Anisotropic two-mode Rabi model: second level of a sector

A doublet (σz = ±1, σ₊ = σ₋† = |↑⟩⟨↓|) couples to untruncated oscillators a and b. In units of a's quantum,
H = a†a + b†b + 2.5σz + 0.2(abσ₊ + a†b†σ₋) + 0.4(a†b†σ₊ + abσ₋).
Enclose the second-lowest eigenvalue E among the states that H connects to |0,1,↓⟩ (no quanta in a, one in b).

Bounds are rounded outwards (lower ones down, upper ones up). Gaps and percentage errors come from the printed numbers.

abσ₊ annihilates |0,1,↓⟩, and a†b†σ₊ and a†b†σ₋ alternately generate |0,1,↓⟩, |1,2,↑⟩, |2,3,↓⟩, |3,4,↑⟩, |4,5,↓⟩, …. In this chain d(n) = ⟨n|H|n⟩ and β(n) = ⟨n−1|H|n⟩², counting sites from 0.
|2j,2j+1,↓⟩: d(2j) = 2j + (2j+1) − 2.5 = 4j − 1.5, β(2j) = 0.04(2j+1)(2j).
|2j+1,2j+2,↑⟩: d(2j+1) = (2j+1) + (2j+2) + 2.5 = 4j + 5.5, β(2j+1) = 0.16(2j+2)(2j+1).
Thus d = −1.5, 5.5, 2.5, 9.5, 6.5, 13.5, 10.5, 17.5, … and β = 0, 0.32, 0.24, 1.92, 0.8, 4.8, 1.68, 8.96, ….

For any weight q > 0, a link can lower the energy by at most qψ(n)² + (β/q)ψ(n−1)², by a completed square. So H ≥ diag R, with R(n) = d(n) − q(n) − β(n+1)/q(n+1) and q(0) = 0. For the tail, q(2j) = 0.64(2j+1) and q(2j+1) = 1.6(2j+2) give, for n ≥ 1,
R(2j) = 4j − 1.5 − 0.64(2j+1) − 0.1(2j+1) = 2.52j − 2.24,
R(2j+1) = 4j + 5.5 − 1.6(2j+2) − 0.0625(2j+2) = 0.675j + 2.175.
Beyond site 5, R(n) ≥ R(7) = 4.2 ≥ x = 2.159, so there the pivots of H − x, eliminated inwards by p(n) = d(n) − x − β(n+1)/p(n+1), are at least q(n). From q(6) = 4.48, rounding down:
p(5): 11.341 − 1.68/4.48 → 10.966
p(4): 4.341 − 4.8/10.966 → 3.903
p(3): 7.341 − 0.8/3.903 → 7.136
p(2): 0.341 − 1.92/7.136 → 0.071
p(1): 3.341 − 0.24/0.071 → −0.04
p(0): −3.659 + 0.32/0.04 → 4.341
With one negative pivot, Sylvester's law of inertia allows at most one level below x, so E ≥ 2.159.

Cutting the chain after site 5 can only raise each level (Ritz). At x = 2.161, rounding up:
p(5): 11.339 → 11.339
p(4): 4.339 − 4.8/11.339 → 3.916
p(3): 7.339 − 0.8/3.916 → 7.135
p(2): 0.339 − 1.92/7.135 → 0.07
p(1): 3.339 − 0.24/0.07 → −0.089
p(0): −3.661 + 0.32/0.089 → −0.065
Two are negative, so E < 2.161.

Likewise, with more digits and enough sites to converge, for levels 1 to 3:
level | uncoupled | lower | upper
1 | −1.5 | −1.5459 | −1.5458
2 | 2.5 | 2.1608 | 2.1609
3 | 5.5 | 5.5916 | 5.5917
Levels 2 and 3 stay at least 3.43 apart.

Levels 1 to 3 have the mean spacing D ≈ 3.57. Each row is a separate certificate, whose pivots keep more digits than the worked ones.
last site kept | lower (pivots) | upper (chain cut there) | gap/D | time
1 | 0.28 (tail) | 5.55 | 1.5 | 3 ms
2 | 2.13 | 2.43 | 0.084 | 3 ms
3 | 2.1592 | 2.1680 | 0.0025 | 3 ms
4 | 2.16071 | 2.16157 | 2.4e-4 | 3 ms
6 | 2.1608413 | 2.1608427 | 3.9e-7 | 4 ms
7 | 2.160841541 | 2.160841582 | 1.1e-8 | 4 ms
(tail): set by the least R further out.

The uncertified eigenvector's largest weights are 94.3% on |2,3,↓⟩ and 3.6% on |3,4,↑⟩, with ⟨a†a⟩ ≈ 2.02, ⟨b†b⟩ ≈ 3.02 and ⟨σz⟩ ≈ −0.890. Second-order perturbation theory about site 2 gives 2.5 − 0.24/3 − 1.92/7 ≈ 2.146, which is too low by 0.42% of D.